Casimir bounds for a Heisenberg magnet on an infinite decorated chain of four sites per cell

Site i has spin sᵢ and spin vector Sᵢ (ħ = 1). H is the sum of h over all shifts of the site numbers by multiples of 4. Enclose the ground-state energy per cell, e₀, for
  (a) h = S₁·S₂ + S₂·S₃ + S₃·S₄ + 2S₃·S₅ + 2S₃·S₆ + 2S₃·S₈ + 2S₄·S₆, with all spins 1/2
  (b) h = S₁·S₂ + S₂·S₃ + 3S₃·S₄ + 2S₃·S₅ + S₃·S₆ + S₃·S₈ + 3S₄·S₆, with all spins 1/2
  (c) h = S₁·S₂ + S₂·S₃ + 3S₃·S₄ + S₃·S₅ + S₃·S₆ + S₃·S₈ + S₄·S₆, with all spins 1/2

(a) Giving each term its own lowest eigenvalue, e₀ ≥ −33/4. Larger blocks can do better, and the addition of angular momenta solves some of them. Translates of a term count as the same term.

If the spins of two groups of sites add up to p ≥ q, the scalar product of their spin vectors is at least −q(p + 1). Allowing stars (a site with some of its neighbours), write h as the sum of the left sides in
  S₆·S₄ ≥ −(1/2)·(3/2) = −3/4
  (1/2)S₅·(S₃ + S₆) ≥ −(1/2)·(1/2)·2 = −1/2
  (1/2)S₆·(S₃ + S₄ + S₅) ≥ −(1/2)·(1/2)·(5/2) = −5/8
  (1/2)S₃·(S₅ + S₆ + S₈) ≥ −5/8
  S₃·(S₂ + S₄ + S₅ + S₆ + S₈) ≥ −(1/2)·(7/2) = −7/4
  (1/2)S₈·(S₃ + S₁₀) ≥ −1/2
The shared terms add up: 1 + 1/2 + 1/2 = 2 for S₄·S₆; 1/2 + 1/2 + 1 = 2 for S₃·S₅, S₃·S₆; 1/2 + 1/2 = 1 for S₁·S₂; 1/2 + 1 + 1/2 = 2 for S₃·S₈. So e₀ ≥ −19/4 = −4.75.

Over all pairs of a group with total spin S, Σ Sᵢ·Sⱼ = [S(S+1) − Σ sᵢ(sᵢ+1)]/2. Allowing fully connected groups, write h as the sum of the left sides in
  S₃·(S₂ + S₅ + S₈) ≥ −(1/2)·(5/2) = −5/4
  S₈·(S₃ + S₁₀) ≥ −(1/2)·2 = −1
  S₃·S₄ + S₃·S₆ + S₄·S₆ ≥ (3/4 − 3·(3/4))/2 = −3/4
  S₃·S₅ + S₃·S₆ + S₅·S₆ ≥ −3/4
Here 1 + 1 = 2 for S₃·S₅, S₃·S₈, S₄·S₆, S₃·S₆. So e₀ ≥ −15/4 = −3.75. Allowing bipartite blocks (two groups with every bond between them) gains nothing.

For an upper bound, take the state, repeated every four sites, with
  the singlets S₃·S₅ = S₄·S₆ = −3/4
A bond between separate factors of the state gives ⟨Sᵢᶻ⟩⟨Sⱼᶻ⟩. This gives ⟨h⟩ = 2·(−3/4) + 2·(−3/4) = −3.

Hence −3.75 ≤ e₀ ≤ −3, a gap of 25% of the trial energy's depth below the spectrum's mean (at 0). A ring of 12 sites gives −3.304 (uncertified).

(b) Term by term, e₀ ≥ −9.

Allowing stars, write h as the sum of the left sides in
  S₆·S₄ ≥ −3/4
  S₆·(S₄ + S₅) ≥ −1
  S₃·(S₄ + S₅) ≥ −1
  S₃·(S₂ + S₄ + S₅ + S₆ + S₈) ≥ −7/4
  S₄·(S₃ + S₆) ≥ −1
Here 1 + 1 + 1 = 3 for S₄·S₆, S₃·S₄; 1 + 1 = 2 for S₃·S₅. So e₀ ≥ −11/2 = −5.5.

Allowing fully connected groups, write h as the sum of the left sides in
  S₆·S₄ ≥ −3/4
  S₃·(S₂ + S₄ + S₅ + S₈) ≥ −(1/2)·3 = −3/2
  2S₄·(S₃ + S₆) ≥ −2·(1/2)·2 = −2
  S₃·S₅ + S₃·S₆ + S₅·S₆ ≥ −3/4
Here 1 + 2 = 3 for S₄·S₆, S₃·S₄; 1 + 1 = 2 for S₃·S₅. So e₀ ≥ −5. Allowing bipartite blocks gains nothing.

For an upper bound, take the state, repeated every four sites, with
  S₃ + S₆ (spin 1) and S₄ + S₅ (spin 1) coupled to spin 0, with scalar product −2
In a group of sites at its largest spin p, Sᵢ acts as sᵢ/p times the group's spin, and an inner bond gives sᵢsⱼ. This gives ⟨h⟩ = −1/2 + 3·(−1/2) + 2·(−1/2) + 1/4 + 3·(−1/2) = −17/4 = −4.25.

Hence −5 ≤ e₀ ≤ −4.25, a gap of 18% of the trial energy's depth below the spectrum's mean (at 0). A ring of 12 sites gives −4.357.

(c) Term by term, e₀ ≥ −27/4.

Allowing stars, write h as the sum of the left sides in
  2S₃·S₄ ≥ −2·(1/2)·(3/2) = −3/2
  S₆·(S₄ + S₅) ≥ −1
  S₃·(S₂ + S₄ + S₅ + S₆ + S₈) ≥ −7/4
Here 2 + 1 = 3 for S₃·S₄. So e₀ ≥ −17/4 = −4.25.

Allowing fully connected groups, write h as the sum of the left sides in
  S₁·S₂ ≥ −3/4
  S₃·S₄ ≥ −3/4
  S₃·(S₂ + S₄ + S₅ + S₈) ≥ −3/2
  S₃·S₄ + S₃·S₆ + S₄·S₆ ≥ −3/4
Here 1 + 1 + 1 = 3 for S₃·S₄. So e₀ ≥ −15/4 = −3.75. Allowing bipartite blocks gains nothing.

For an upper bound, take the state, repeated every four sites, with
  the singlets S₁·S₂ = S₃·S₄ = −3/4
This gives ⟨h⟩ = −3/4 + 3·(−3/4) = −3.

Hence −3.75 ≤ e₀ ≤ −3, a gap of 25% of the trial energy's depth below the spectrum's mean (at 0). A ring of 12 sites gives −3.143.